Stability against breakup of α α p̄ K⁻ K⁻

Five point charges move in continuous three-dimensional space, with H = Σ pᵢ²/2mᵢ + Σᵢ<ⱼ qᵢqⱼ/rᵢⱼ and ħ = 1. Particles 1 to 5 are α, α, p̄, K⁻, K⁻, with charges +2, +2, −1, −1, −1 and masses 35.28, 35.28, 8.88, 4.672, 4.672 in muon masses, so that energies are in muonic hartree. Only Coulomb forces act, and nothing decays. E is the bottom of the spectrum, at zero total momentum, with identical particles symmetric in space. Labels such as 13 name groups of particles. Is there a bound state, and by how much?

All bounds are rounded outwards (lower ones down, upper ones up), with T and the required −V rounded up. Percentages come from the printed numbers and, except the first trial function's, are rounded down.

By the HVZ theorem the continuum starts at the lowest breakup into two fragments. A trial energy proves binding only against lower bounds on those. A fragment with no attraction counts as 0, and a pair with attraction −g/r and ν = 1/mᵢ + 1/mⱼ has −g²/(2ν). Triples are bounded below by a verified local energy (Barta) or by their pairs, and quadruples by a splitting into triples. Upper bounds come from Gaussians or from their own breakups. Rounded outwards:
13 (α p̄), 23: g = 2, ν = 1/35.28 + 1/8.88, energy [−14.1887, −14.1886]
14 (α K⁻), 15, 24, 25: g = 2, ν = 1/35.28 + 1/4.672, energy [−8.2514, −8.2513]
123 (α α p̄): [−14.2092, −14.1886], not shown to be below its pair 13
124 (α α K⁻), 125: [−8.2644, −8.2513], not shown to be below its pair 14
134 (α p̄ K⁻), 135, 234, 235: [−16.9540, −16.9143], at least 19% below its pair 13
145 (α K⁻ K⁻), 245: [−11.9533, −11.9289], at least 44% below its pair 14
1234 (α α p̄ K⁻), 1235: [−22.8984, −22.4400]
1245 (α α K⁻ K⁻): [−16.7620, −16.5026]
1345 (α p̄ K⁻ K⁻), 2345: [−17.5133, −17.0702]

The breakups, up to symmetry, are:
fragments | their charges | energy
145 + 23 | 0, +1 | [−26.1420, −26.1175]
134 + 25 | 0, +1 | [−25.2054, −25.1656]
1234 + 5 | +2, −1 | [−22.8984, −22.4400]
1345 + 2 | −1, +2 | [−17.5133, −17.0702]
1245 + 3 | +2, −1 | [−16.7620, −16.5026]
123 + 45 | +3, −2 | [−14.2092, −14.1886]
124 + 35 | +3, −2 | [−8.2644, −8.2513]
345 + 12 | −3, +4 | 0
The lowest is 145 + 23.

A first trial function is exp(−Σ aᵢⱼrᵢⱼ²), with a₁₃ = a₂₃ = 14, a₁₄ = a₁₅ = a₂₄ = a₂₅ = 7.1 and the rest zero. Its kinetic energy is (3/2)Σaν ≈ (3/2)(2 × 14 × 0.1410 + 4 × 7.1 × 0.2424) ≈ 16.25. Each ⟨1/r⟩ is √(8/(πΩ)), where Ω is the pair's resistance in a network of conductances aᵢⱼ: Ω₁₂ = 0.07092, Ω₁₃ = Ω₂₃ = 0.05344, Ω₁₄ = Ω₁₅ = Ω₂₄ = Ω₂₅ = 0.08815, Ω₃₄ = Ω₃₅ = 0.1061, Ω₄₅ = 0.1408. The potential energy is 4 × 5.992 − 4 × 6.903 − 8 × 5.375 + 2 × 4.899 + 4.253 ≈ −32.59. The total, about −16.34, is 37% short of −26.1420.

Sums of such Gaussians, symmetrized and with every aᵢⱼ locally optimized as a random search adds terms, under a growing cap on their widths, give in ball arithmetic the upper bounds U. Margins are relative, and rounded down.
Gaussians | U | margin below −26.1420 | below −26.1175 (no proof) | seconds
1 | −22.56 | −13.8% | −13.7% | 0.2
4 | −25.56 | −2.23% | −2.14% | 1.0
12 | −26.80 | 2.51% | 2.61% | 2.8
35 | −27.2370 | 4.18% | 4.28% | 6.3
100 | −27.3097 | 4.46% | 4.56% | 15
300 | −27.3212 | 4.51% | 4.60% | 63

U first passes −26.1420 with 12 Gaussians. The system is bound, by at least 1.17. A separate splitting of H into triples gives E ≥ −35.888, so the binding energy is at most 9.78.

In the last trial state (⟨1/r⟩ is rounded so as to raise the energy, and ⟨r⟩ is uncertified):
pairs | qᵢqⱼ | ⟨1/r⟩ | ⟨r⟩ | ⟨r⟩ of the pair alone
12 | +4 | 4.1517 | 0.279 | –
13, 23 | −2 | 9.0339 | 0.194 | 0.106
14, 15, 24, 25 | −2 | 6.0830 | 0.248 | 0.182
34, 35 | +1 | 4.6584 | 0.289 | –
45 | +1 | 4.2349 | 0.311 | –
Its potential energy is thus V ≤ −54.641, and its kinetic energy is found to be T ≤ 80.713/m₁ + 80.713/m₂ + 87.998/m₃ + 29.986/m₄ + 29.986/m₅. For other masses the same state, best dilated, gives E ≤ −V²/(4T). That proves binding if it's below each breakup whose fragments don't have opposite charges, since a 1/r tail binds any that do. For a fragment of three or more, lighter particles keep the lower bound, and ones f times as heavy at worst multiply it by f. For example:
change | T | E ≤ | those breakups ≥ | verdict
m₁ × 0.8 | 27.894 | −26.758 | −26.142 (145 + 23) | bound
m₁ × 1.25 | 26.865 | −27.783 | −29.444 (134 + 25) | undecided
m₃ × 0.8 | 29.800 | −25.047 | −25.206 (134 + 25) | undecided
m₃ × 1.25 | 25.340 | −29.455 | −29.444 (134 + 25) | bound
m₄ × 0.8 | 28.927 | −25.803 | −26.142 (13 + 245) | undecided
m₄ × 1.25 | 26.039 | −28.665 | −29.444 (134 + 25) | undecided
m₁ and m₂ × 0.8 | 28.466 | −26.221 | −25.463 (13 + 245) | bound
m₁ and m₂ × 1.25 | 26.407 | −28.265 | −29.725 (13 + 245) | undecided
m₄ and m₅ × 0.8 | 30.531 | −24.447 | −26.142 (13 + 245) | undecided
m₄ and m₅ × 1.25 | 24.755 | −30.151 | −31.214 (134 + 25) | undecided
At the original masses it's enough that −V ≥ 53.451 > √(4 × 27.322 × 26.1420). The repulsions add up to at most 30.16 and can only raise thresholds, so they could all be 3.9% stronger.